Free energy of the spin-½ XXZ model on the bow-tie lattice with two types of bond at T = 10

The infinite bow-tie lattice has sites A and B in each cell (x,y). With a bare letter meaning cell 0, the bonds of type 1 are the translates of A–A(1,0), A–B and A–B(0,−1); those of type 2 are the translates of A–B(−1,0) and A–B(−1,−1). Each site has Pauli matrices X, Y, Z, and H is the sum of −XᵢXⱼ − YᵢYⱼ − 2 ZᵢZⱼ over bonds of type 1 and −2 XᵢXⱼ − 2 YᵢYⱼ − 4 ZᵢZⱼ over bonds of type 2. Bound f = −T ln tr e^(−H/T) per site.

Bounds are rounded outwards (lower ones down, upper ones up). Gaps and their scale Δ come from the printed numbers, and Δ is rounded up.

Cover the lattice with copies of a tile of N sites. The product of their Gibbs states gives Nf ≤ −T ln tr e^(−H_tile/T) + ⟨cut bonds⟩ (Gibbs–Bogoliubov). For a lower bound, put bonds related by H's symmetries in one class, and divide each coupling in the tile by the share of its class that the tiles keep. H is then the mean of that tiling's symmetric images, and as f is concave in H, Nf is at least the scaled tile's free energy.

The tile 1 = B, 2 = A(1,0) has these levels, with Sᶻ = ΣZᵢ/2.
Sᶻ = 0: on ↑↓, ↓↑, [4, −4; −4, 4] gives 0, 8
Sᶻ = ±1: −4
The trace is 2e^(2/5) + 1 + e^(−4/5) ≈ 4.433, and the cut bonds average zero, so f ≤ −7.4453. It lacks a class of bond, and so gives no lower bound.

The tile 1 = B(0,−1), 2 = A(1,−1), 3 = B, 4 = A(1,0), repeated by (1,0) and (0,2), has these levels.
Sᶻ = 0: on ↑↑↓↓, ↑↓↑↓, ↑↓↓↑, ↓↑↑↓, ↓↑↓↑, ↓↓↑↑, [−4, 0, 0, 0, −4, 0; 0, 12, −4, −4, 0, −4; 0, −4, 4, 0, −4, 0; 0, −4, 0, 4, −4, 0; −4, 0, −4, −4, 12, 0; 0, −4, 0, 0, 0, −4] gives 6 − 2√33, 4 − 4√5, 0, 4, 4 + 4√5, 6 + 2√33
Sᶻ = ±1: on ↑↑↑↓, ↑↑↓↑, ↑↓↑↑, ↓↑↑↑, [4, −4, 0, −4; −4, −4, 0, 0; 0, 0, −4, −4; −4, 0, −4, 4] gives −2 − 2√5, 2 − 2√13, −2 + 2√5, 2 + 2√13
Sᶻ = ±2: −12
The trace is 2e^(6/5) + 2e^(0.65) + e^(0.55) + 2e^(0.52) + e^(0.49) + … ≈ 21.6758, so f ≤ −7.6904.

These are the bounds from the tiles found to keep the most squared coupling, with times that leave out that search.
N | bonds kept | f ≥ | f ≤ | time
2 | 1 of 5 | – | −7.4453 | <0.01 s
4 | 3 of 10 | – | −7.6904 | <0.01 s
6 | 8 of 15 | −9.5442 | −7.8549 | 0.02 s
8 | 12 of 20 | −9.3382 | −7.9861 | 0.03 s
10 | 15 of 25 | −9.2909 | −8.0075 | 0.2 s
12 | 19 of 30 | −9.2074 | −8.0696 | 2 s

Now order the sites by y, then x, then letter. Give each a shield, a few earlier sites, and let h be its bonds to earlier sites. By strong subadditivity, f is at least the mean over sites of ⟨h⟩ − T[S(site and shield) − S(shield)]. Each term alone is at least −T ln λmax(R), where R is e^(−h/T) traced over the site.
A has the earlier neighbours B(−1,0), A(−1,0), B(0,−1), B(−1,−1), and R spans 2.000 to 3.741. Its shield then grows by B(1,−1).
B has the earlier neighbour A, and R = 2.057. Its shield then grows by B(0,−1), B(−1,0), B(1,−1), B(2,−1).
So −5 ln(3.741 × 2.057) gives f ≥ −10.21. The Markov entropy decomposition instead minimizes that mean over density matrices that agree wherever their images under H's symmetries overlap, with shields grown to k sites. Its gap to the best tiling's f ≤ −8.0696 is given relative to Δ = 1.74, the most that the best lower bound lets f lie below −T ln 2.
k | unknown averages | f ≥ | gap/Δ | time
1 | 66 | −9.3060 | 71% | 0.3 s
2 | 66 | −8.9180 | 49% | 0.2 s
3 | 77 | −8.8685 | 46% | 0.2 s
4 | 112 | −8.7789 | 41% | 0.3 s
5 | 467 | −8.6672 | 34% | 2 s

These are some uncertified averages in the density matrices that attain those bounds.
average | k = 1 | k = 2 | k = 5
⟨XX⟩ on A, A(1,0) | 0.094 | 0.077 | 0.065
⟨ZZ⟩ on A, A(1,0) | 0.388 | 0.470 | 0.458
⟨XX⟩ on A, B | 0.082 | 0.077 | 0.063
⟨ZZ⟩ on A, B | 0.453 | 0.506 | 0.394
⟨XX⟩ on A, B(−1,0) | 0.064 | 0.102 | 0.095
⟨ZZ⟩ on A, B(−1,0) | 0.648 | 0.471 | 0.461
⟨ZZ⟩ on B(−1,0), B(0,−1) | 0.628 | 0.586 | 0.268
⟨ZZ⟩ on B(−1,0), B(−1,−1) | 0.924 | 0.344 | 0.276
⟨ZZ⟩ on A(−1,0), B(0,−1) | 0.373 | 0.731 | 0.442

With translations as the only lattice symmetry, k = 4 gives −8.7957. For comparison, the high-temperature series −T ln 2 − (33/2)T⁻¹ − T⁻² + (1273/12)T⁻³ is no bound. It is set beside the bounds on f here.
T | k = 4 ≥ | tiles ≤ | series
40 | −28.170 | −28.028 | −28.137
20 | −14.763 | −14.456 | −14.677
10 | −8.779 | −8.069 | −8.485
5 | −7.104 | −5.548 | −5.957
5/2 | −7.002 | −4.996 | −1.704